The ⁴I terms of h³ with a reversed quadrupole force: a test of Hund's second rule by pair counting

Three electrons occupy the 22 states of one l = 5 shell, without spin–orbit coupling. With n_λ the number of pairs of orbital angular momentum λ,
H = 100 n₀ − 84 n₁ − 49 n₂ − 72 n₃ − 14 n₄ − 6 n₅ + 49 n₆ + 41 n₇ + 59 n₈ − 18 n₉ − 39 n₁₀,
scaled and rounded from Coulomb repulsion on a sphere's surface, with the monopole part dropped and the quadrupole part reversed. Bound E, the lowest of the two ⁴I terms, and compare it with the term that Hund's rules pick.

Bounds are rounded outwards (lower ones down, upper ones up), and the distance to Hund's term down. Gaps and percentages come from the printed numbers.

Hund's term ⁴Q occurs once and contains the determinant with m = 5, 4, 3 up. That has n₇ = 12/17 and n₉ = 39/17, so E(⁴Q) ≈ −12.35.

Minimizing ⟨H⟩ over mean n_λ ≥ 0, under conditions that every state obeys, bounds E from below. Of the 3 pairs, spin 3/2 makes Y = n₁ + n₃ + n₅ + n₇ + n₉ = S(S + 1)/2 + 3·3·1/8 = 3 triplets. L = 6 fixes X = 2 n₁ + 6 n₂ + 12 n₃ + 20 n₄ + 30 n₅ + 42 n₆ + 56 n₇ + 72 n₈ + 90 n₉ + 110 n₁₀ at 42 + 3·1·30 = 132. So E ≥ −157.5, at n₁ = 69/44 and n₉ = 63/44. The squares of the charge and spin multipoles of rank k ≤ 10 can't be negative: G_k = 3 + 2 Σ R_k n_λ ≥ 0 and G′_k = 9 + 2 (Σ_(λ odd) − 3 Σ_(λ even)) R_k n_λ ≥ 0, with the 6j symbol R_k = 11(−1)^λ{5 5 λ; 5 5 k}. With v particles unpaired (the seniority), the quasi-spin Casimir gives n₀ = (3 − v)(21 − v)/44. Only v = 3 occurs here, so n₀ = 0.

Each step imposes the violated condition that raises the bound most. Bounds come from the unrounded minima.
1. G₃ = 3 − (2730 n₀ + 2184 n₁ + 1232 n₂ + 129 n₃ − 805 n₄ − 1260 n₅ − 1036 n₆ − 168 n₇ + 924 n₈ + 1260 n₉ − 900 n₁₀)/1365 is −54/65 there. Imposing G₃ ≥ 0 gives E ≥ −154.9, at n₁ ≈ 1.05, n₃ ≈ 0.582 and n₉ ≈ 1.37.
Now all 20 hold. The linear program's multipliers give a certificate, in which no term after the first is negative in this sector. Using Σ n_λ = 3,
H = −50337/325 + (11815/52) n₀ + (352/5) n₂ + (1177/13) n₄ + (1293/26) n₅ + (3563/26) n₆ + (20899/260) n₇ + (6749/52) n₈ + (63/20) G₃ + (81/2) (Y − 3) + (1887/2600) (X − 132) ≥ −50337/325.

The best ⁴I vector in 7 determinants, with n_λ ≈ 0, 0.81, 0, 0.04, 0, 0.97, 0, 0.18, 0, 1.01, 0, gives E ≤ −86.8. Its excess of 68.1 over −154.9 comes from the certificate's terms (multiplier times value in the unrounded state), led by (1293/26)·0.966 for n₅ (70.5%), (20899/260)·0.183 for n₇ (21.6%) and (63/20)·1.69 for G₃ (7.8%). The linear program (3 ms) leaves a gap of 92% of 74.4, that vector's distance to ⁴Q. For O cubic in the fermion operators, O†O + OO† ≥ 0 has no three-body part. These T1 and T2 conditions (0.2 s) raise the bound to −153.7 (gap 90%).
So −141.4 ≤ E − E(⁴Q) ≤ −74.4, with the lower bound from the run with T1 and T2, whose own certificate isn't printed. The trial state proves that ⁴Q isn't the ground term.

Lower and upper bounds on the lowest term of each of these types, measured from ⁴Q:
term | how many | linear program | + T1, T2 | at most
⁴D | 1 | −168.8 | −167.6 | −35.3
⁴F | 1 | −164.4 | −163.4 | 4.0
⁴G | 2 | −158.6 | −157.6 | −149.8
⁴H | 1 | −151.3 | −150.3 | −115.8
⁴I | 2 | −142.6 | −141.4 | −74.4
⁴K | 1 | −132.5 | −131.2 | −38.1
⁴L | 1 | −120.9 | −119.3 | −44.4
⁴M | 1 | −107.8 | −105.7 | 75.7
⁴N | 1 | −93.3 | −81.5 | −1.6